Replacing the long-range repulsion in a C₁₀H₁₀ hydrocarbon with one square by a short-range lower bound

The molecule is C₁₀H₁₀, with the SMILES C=CC(C=C)=C1C=CC1=C. Its 10 carbons, numbered in that order, have one π orbital each, and the 10 bonds are 1–2–3–4–5, 6–7–8–9–10, 3–6 and 6–9. The Hamiltonian is H = −t Σ hᵢⱼ + U Σ nᵢ↑nᵢ↓ + Σ Vᵢⱼ(nᵢ − 1)(nⱼ − 1), where hᵢⱼ = Σσ (c†ᵢσ cⱼσ + h.c.) hops along a bond. Here t = 2.4 eV and U = 11.26 eV. The geometry is idealized as flat, with bonds of 1.4 Å, regular rings, radial bonds from the rings and 120° angles in the chains; 1–2–3–6, 2–3–4–5 and 2–3–6–7 are trans. The last sum has each pair of atoms once. At r Å apart, Vᵢⱼ is Ohno's form U/√(1 + (Ur/14.4)²) rounded to 0.01 eV, which at the shortest distances gives 7.59 eV at 1.40 Å, 6.11 eV at 1.98 Å and 5.25 eV at 2.425 Å.

E₀ is the lowest energy of this finite Pariser–Parr–Pople model with 10 π electrons. How much of the repulsion can a short-range model keep, while staying below it as an operator?

Bounds are rounded outwards (lower ones down, upper ones up), and the uniform repulsion W is rounded down. Errors come from the printed numbers.

Up to one-body terms the repulsion is ½Σᵢⱼ Vᵢⱼnᵢnⱼ, with Vᵢᵢ = U. Some of its rows are:
atom 1: 11.26, 7.59, 5.25, 4.68, 3.28, 3.67, 2.79, 2.50, 3.08, 2.99
atom 2: 7.59, 11.26, 7.59, 5.25, 3.67, 5.25, 3.60, 3.24, 4.30, 4.06
atom 3: 5.25, 7.59, 11.26, 7.59, 5.25, 7.59, 4.99, 3.98, 4.99, 3.98
atom 4: 4.68, 5.25, 7.59, 11.26, 7.59, 5.25, 4.30, 3.24, 3.60, 2.93
atom 5: 3.28, 3.67, 5.25, 7.59, 11.26, 4.68, 4.70, 3.31, 3.30, 2.61
atom 6: 3.67, 5.25, 7.59, 5.25, 4.68, 11.26, 7.59, 6.11, 7.59, 4.99
atom 7: 2.79, 3.60, 4.99, 4.30, 4.70, 7.59, 11.26, 7.59, 6.11, 3.98
atom 8: 2.50, 3.24, 3.98, 3.24, 3.31, 6.11, 7.59, 11.26, 7.59, 4.99

Put xᵢ = nᵢ − 1, so that Σxᵢ = 0; all eigenvalues below are on such neutral vectors. If V − W is positive semidefinite on them, dropping ½x·(V − W)x can only lower the energy. This is Onsager's argument, and it leaves the repulsion W and a one-body potential. The simpler model's ground state, tried in the full H, also gives an upper bound. A uniform on-site W can be as large as V's least eigenvalue, 1.686 eV, whose charge pattern is (0.09, −0.22, 0.50, −0.24, 0.08, −0.55, 0.27, −0.24, 0.43, −0.13). With W = 1.68 eV, the dropped term's mean in H's numerical ground state is spread over V's eigenvectors as follows.

eigenvalue v | ⟨x²⟩ along it | ½(v − 1.68)⟨x²⟩
1.686 | 0.6795 | 0.002
2.224 | 0.5776 | 0.157
3.276 | 0.5838 | 0.466
3.456 | 0.5266 | 0.468
4.004 | 0.4914 | 0.571
6.745 | 0.2636 | 0.668
7.758 | 0.1684 | 0.512
11.415 | 0.0950 | 0.462
16.617 | 0.0752 | 0.562

A small semidefinite program then chooses, for each of three ranges, a W that is positive semidefinite on neutral vectors and makes that mean nearly least, and V − W ⪰ 0 is checked exactly after rounding. The table has each entry where some W isn't 0.

atom or pair | V | W on-site | W up to one bond | W up to two bonds
1 | 11.26 | 4.05 | 5.17 | 5.36
2 | 11.26 | 2.18 | 3.70 | 4.46
3 | 11.26 | 0.89 | 3.82 | 5.60
4 | 11.26 | 1.27 | 4.97 | 5.53
5 | 11.26 | 4.70 | 4.74 | 6.24
6 | 11.26 | 1.76 | 3.24 | 6.30
7 | 11.26 | 2.11 | 5.02 | 5.53
8 | 11.26 | 3.29 | 4.32 | 8.16
9 | 11.26 | −0.07 | 3.38 | 6.60
10 | 11.26 | 5.85 | 6.52 | 7.50
1–2 | 7.59 | 0 | 1.09 | 1.43
2–3 | 7.59 | 0 | 1.00 | 2.20
3–4 | 7.59 | 0 | 1.37 | 2.16
3–6 | 7.59 | 0 | 0.78 | 2.41
4–5 | 7.59 | 0 | 1.80 | 2.55
6–7 | 7.59 | 0 | 1.31 | 2.50
6–9 | 7.59 | 0 | 0.50 | 3.28
7–8 | 7.59 | 0 | 1.71 | 3.33
8–9 | 7.59 | 0 | 0.41 | 4.13
9–10 | 7.59 | 0 | 1.87 | 3.51
1–3 | 5.25 | 0 | 0 | 0.47
2–4 | 5.25 | 0 | 0 | 0.17
2–6 | 5.25 | 0 | 0 | 0.86
3–5 | 5.25 | 0 | 0 | 0.31
3–7 | 4.99 | 0 | 0 | −0.01
3–9 | 4.99 | 0 | 0 | 0.49
4–6 | 5.25 | 0 | 0 | 0.45
6–8 | 6.11 | 0 | 0 | 2.26
6–10 | 4.99 | 0 | 0 | 1.27
7–9 | 6.11 | 0 | 0 | 1.57
8–10 | 4.99 | 0 | 0 | 1.91

Each interacting model's energy is certified by Barta's inequality in Lieb's cone of spin-reflection-positive states, in about 0.3 s. The best determinant found, which breaks spin symmetry with |n↑ − n↓| up to 0.50, gives −19.036 eV, which is 1.654 eV above the last row's upper bound. Errors are measured from that bound, as shares of this correlation energy.

W | largest eigenvalue of V − W | dropped term's mean in H's state | Σ⟨nᵢ↑nᵢ↓⟩ in the simpler model | E₀ ≥ | E₀ ≤ | lower bound's error
none (Hartree) | 16.62 | 6.774 | 2.50 | −29.257 | −18.561 | 518%
uniform on-site | 14.94 | 3.868 | 2.18 | −25.327 | −19.679 | 280%
on-site | 14.30 | 2.503 | 1.96 | −23.652 | −20.094 | 179%
up to one bond | 10.22 | 1.307 | 1.89 | −22.147 | −20.504 | 88%
up to two bonds | 5.57 | 0.511 | 1.78 | −21.238 | −20.645 | 33%
all of V | 0.00 | 0.000 | 1.73 | −20.691 | −20.690 | –

Cutting V off in the fluctuations x, while keeping the one-body potential, isn't safe. Taking U alone or U and the bonds' Vᵢⱼ as W leaves least eigenvalues of −9.57 and −10.20 eV in V − W, and gives energies of about −11.983 and −29.090 eV, the first of which is above E₀.